A lower bound on the ²P° energy of Ca¹⁷⁺, starting from three moments of the distance between electrons

In Ca¹⁷⁺, N = 3 electrons move around a fixed nucleus of charge Z = 20. In atomic units their nonrelativistic Hamiltonian is H = Σ h_i + Σ 1/r_ij, with h = −½∇² − Z/r and the second sum over the 3 pairs. We bound E, the lowest energy with total spin S = 1/2, orbital angular momentum L = 1 and odd parity, in the continuum and not just in a basis set. H conserves those and the z components of S and L, so we fix them all. States and levels of H always mean those of this sector. Working is shown rounded, but the final bounds have been verified in interval arithmetic from the exact integrals. Bounds on E are rounded outwards, and the windows between them come from the printed numbers. Some other working uses unrounded values, so its last digits may not match, and a number printed as zero may only be small.

Shells and pairs
The levels of h are −Z²/2n², which is −200 for the K shell (1s) and −50 for the L shell (2s and 2p). Call everything orthogonal to them external, or X. There h ≥ −Z²/18 = −22.22. The lowest occupation of the shells is K²L, with a one-electron energy of −(9/8)Z² = −450. Its only ²P° term comes from the configuration 1s² 2p.

The mean of any function of r₁₂ in a pair state is a combination of the direct and exchange radial integrals F^k and G^k of its k-th Legendre component. For Z = 1 these are:
integral | r₁₂ | 1/r₁₂ | 1/r₁₂²
F⁰(1s,1s) | 35/16 | 5/8 | 2/3
F⁰(1s,2p) | 2549/486 | 59/243 | 0.08833
G¹(1s,2p) | −896/2187 | 112/2187 | 256/3645

They scale as 1/Z, Z and Z². Here are the pair states at Z = 20, with the mean number of pairs that the ²P° term has in each.
pair | number | integrals | ⟨r₁₂⟩ | ⟨1/r₁₂⟩ | ⟨1/r₁₂²⟩
1s² ¹S | 1 | F⁰ | 0.1094 | 12.50 | 266.7
1s2p ¹P° | 1/2 | F⁰ + (1/3)G¹ | 0.2554 | 5.197 | 44.70
1s2p ³P° | 3/2 | F⁰ − (1/3)G¹ | 0.2691 | 4.515 | 25.97

The upper bound
Summed over the pairs, the repulsion is 12.50 + (1/2)·5.197 + (3/2)·4.515 = 21.87, so the hydrogenic state has the energy −428.13. With Z − q in place of Z in its orbitals, it has −(9/8)(Z² − q²) + 1.094(Z − q). That is least at q = 0.486, and gives E ≤ −428.39. Hydrogenic orbitals with the separate charges 19.7 for 1s and 18.3 for 2p give E ≤ −428.58.

A first lower bound
Bazley's inequality says that 1/r₁₂ ≥ Π(Π r₁₂ Π)⁻¹Π for any projector Π on pair states. For each pair we may choose Π according to where the other electrons are, since that commutes with everything that acts on the pair. Take Π to project on the KK or KL pair states, whichever makes the number of K electrons 2, and Π = 0 if neither does. The resulting Hamiltonian conserves the occupation of the shells. With two K electrons, each pair within the K and L shells keeps a repulsion of 1/⟨r₁₂⟩. All other pairs keep nothing.

In K²L the repulsion kept is 9.143 + (1/2)·3.915 + (3/2)·3.716 = 16.68, which gives an energy of −433.32. Each other occupation that occurs in the sector has a floor under its energy.
occupation | one-electron energy ≥ | lowest term | repulsion kept | floor
K²X | −422.22 | 1s² ¹S | 9.14 | −413.08
KL² | −300.00 | – | 0 | −300.00
KLX | −272.22 | – | 0 | −272.22
KX² | −244.44 | – | 0 | −244.44
L³ | −150.00 | – | 0 | −150.00
L²X | −122.22 | – | 0 | −122.22
LX² | −94.44 | – | 0 | −94.44
The only remaining occupation that symmetry doesn't rule out is X³, with a floor of −66.67.
Every floor is higher, so E ≥ −433.33.

Spending the spare energy
The other occupations have energy to spare, and we can trade it for more repulsion in the lowest one. Write V = 1/r₁₂, W = Π(Π r₁₂ Π)⁻¹Π and Q = 1 − Π. Bazley's inequality loses Δ = ΠVΠ − W. For any operator Y, expanding (1 − r₁₂Y)†V(1 − r₁₂Y) ≥ 0 gives V ≥ Y + Y† − Y†r₁₂Y. With Y = (1 − τ)W + τVΠ, that is V ≥ ΠVΠ − (1 − τ)²Δ + τ(QVΠ + ΠVQ). The last term takes the pair out of Π, and we remove it by completing a square with any κ > 0:
V ≥ ΠVΠ − (1 − τ)²Δ − τ²σ²/κ − κQ, where σ² = ΠV²Π − (ΠVΠ)².
The best τ is Δκ/(Δκ + σ²), which recovers τΔ. In return, a pair that is outside Π now attracts with strength κ. We use this only where the other electrons' shells are those of K²L less a pair in Π, with its own κ and τ for KK and KL pairs, and keep Bazley's inequality elsewhere.

For example, 1s2p ³P° has Δ = 4.515 − 1/0.2691 = 0.798 and σ² = 25.97 − 4.515² = 5.59. For small κ a class of pairs recovers about κΔ²/σ². Q can be divided as well. Let a pair with both electrons external pay κ′ in place of κ. If σ′² is the share of σ² that comes from such states, then σ²/κ becomes (σ² − σ′²)/κ + σ′²/κ′. Finding σ′² takes further exact integrals, beyond the three moments. Summed over the pairs:
pairs | Δ | σ² | σ′² | Δ²/σ²
KK | 3.36 | 110 | 76.6 | 0.10
KL | 1.84 | 17.2 | 6.41 | 0.20

Each other occupation pays for every pair whose removal leaves the same shells as removing a pair from K²L. Its spare energy, the height of its floor above −433.32, has to cover both that payment and the gain in the bound.
occupation | spare energy | payment
K²X | 20.25 | 2κ_KL
KL² | 133.3 | 2κ_KK + κ_KL
KLX | 161.1 | κ_KK + κ_KL
KX² | 188.9 | κ′_KL
L³ | 283.3 | 3κ_KK
L²X | 311.1 | 2κ_KK
LX² | 338.9 | κ′_KK

The occupation with the least to spare for each payment is K²X. A unit of its spare energy buys at first 0.20/2 = 0.098 from KL pairs, if κ′ = κ. It pays nothing for KK pairs, so only the other occupations limit κ_KK. We optimize the prices in several forms, to two digits, and note which occupation has the least left over.
form | κ_KK | κ_KL | κ′_KK | κ′_KL | least left over | gain
all equal | 9.3 | 9.3 | 9.3 | 9.3 | K²X | 1.65
only KK pairs | 65 | 0 | 65 | 0 | KL² | 2.23
only KL pairs | 0 | 9.6 | 0 | 9.6 | K²X | 0.93
κ′ = κ in each class | 60 | 8.6 | 60 | 8.6 | K²X | 3.05
all free | 60 | 8.2 | 330 | 180 | K²X | 3.77

The proof
KK pairs: σ²/κ is 33.8/60 + 76.6/330 = 0.795, so take τ = 0.81 ≈ 3.36/(3.36 + 0.795). The loss is 0.19²·3.36 + 0.81²·0.795 = 0.643.
KL pairs: σ²/κ is 10.8/8.2 + 6.41/180 = 1.35, so take τ = 0.58 ≈ 1.84/(1.84 + 1.35). The loss is 0.42²·1.84 + 0.58²·1.35 = 0.780.
So K²L keeps a repulsion of 21.87 − 1.42 = 20.45, for an energy of −429.55. After paying, the lowest other floors are −413.08 − 2·8.2 = −429.48 for K²X, −300.00 − 2·60 − 8.2 = −428.20 for KL² and −244.44 − 180 = −424.44 for KX².

Result
−429.56 ≤ E ≤ −428.58. The window of 0.98 is 4.5% of the hydrogenic state's repulsion, where Bazley's inequality alone left 4.75. For comparison, the hydrogenic 1s² 2s ²S has a repulsion of 1.023Z, so with q = 0.455 its energy is at most −429.77. That proves that the lowest ²P° state lies at least 0.21 above the lowest ²S state.